Inner projections for two particles on a 3-sphere, with dipolar repulsion

Two spin-½ fermions on the surface of a 3-sphere in ℝ⁴ have H = −½(∇₁² + ∇₂²) + V, with V = 20/r³ along the chord r, for unit radius. E is the lowest level of symmetry ¹S, whose states are functions of r alone.

Bounds are rounded outwards (lower ones down, upper ones up). Gaps come from the printed numbers.

Write the state as f(r) times the free state with orbital momenta 0 and 0. On f, H = K + V, and means ⟨…⟩ have the weight r²(4 − r²)^(1/2) on [0, 2]. Here Krᵏ = ¼k(k + 4) rᵏ − k(k + 1) rᵏ⁻², so Kr = −2/r + (5/4)r and Kr² = −6 + 3r². Its levels are 0, 3, 8, 15, … ⟨Krᵏ⟩ = 0 and ⟨r⟩ = μ = (64/15)/π ≈ 1.358122 give ⟨r⁻¹⟩ = (5/8)μ, ⟨r²⟩ = 2, ⟨r³⟩ = (16/7)μ, ⟨r⁴⟩ = 5, ⟨r⁵⟩ = (128/21)μ, ⟨r⁶⟩ = 14 and ⟨r⁷⟩ = (4096/231)μ.

Schwarz's inequality gives V ≥ |g⟩⟨g|/⟨g²/V⟩ for any g. Choosing g = (K − ε)f makes this weaker repulsion solvable: it lifts as many of K's levels above ε as the quadratic form G = ⟨fg⟩ + ⟨g²/V⟩ has negative directions. Try f = 1, with Kf = 0 and 1/V = r³/20:
⟨r³f²⟩ = ⟨r³⟩ = (16/7)μ.
So G ≈ 0.15521ε² − ε, negative from 0 to 6.443. K's next level is 3, so this proves only E ≥ 3.

At ε = 5.236, two levels must be lifted:
f = 1 + 0.21r − 0.477r²
g = −0.42/r − 2.374 − 0.83706r + 1.066572r²
⟨fg⟩ ≈ −0.9232
⟨g²/V⟩ ≈ 0.2787;
f = 1 − 4.98r + 4.31r²
g = 9.96/r − 31.096 + 19.85028r − 9.63716r²
⟨fg⟩ ≈ −54.80814
⟨g²/V⟩ ≈ 54.80396.
G ≈ [[−0.6445, 0.00195], [0.00195, −0.00418]] is negative definite, so E ≥ 5.236. Bazley's projection on 1, 2, 4, 8 and 16 of K's eigenfunctions gives 3.000, 5.193, 5.271505, 5.2715677 and 5.271570458.

Building f from the first n of 1, r, r², …, with Rayleigh–Ritz in r, r², r³, …, encloses E. Gaps are relative to V's shift of this level, about 5.27.
n | lower | upper | gap | time
2 | 4.96 | 5.55 | 11% | 10 ms
3 | 5.236 | 5.274 | 0.72% | 20 ms
4 | 5.27152 | 5.27201 | 0.0093% | 20 ms
6 | 5.271560 | 5.271572 | 0.00023% | 30 ms
8 | 5.27157040 | 5.27157069 | 5.5×10⁻⁶% | 40 ms
12 | 5.27157045823 | 5.27157045907 | 1.6×10⁻⁸% | 60 ms
So 5.27157045823 ≤ E ≤ 5.27157045907.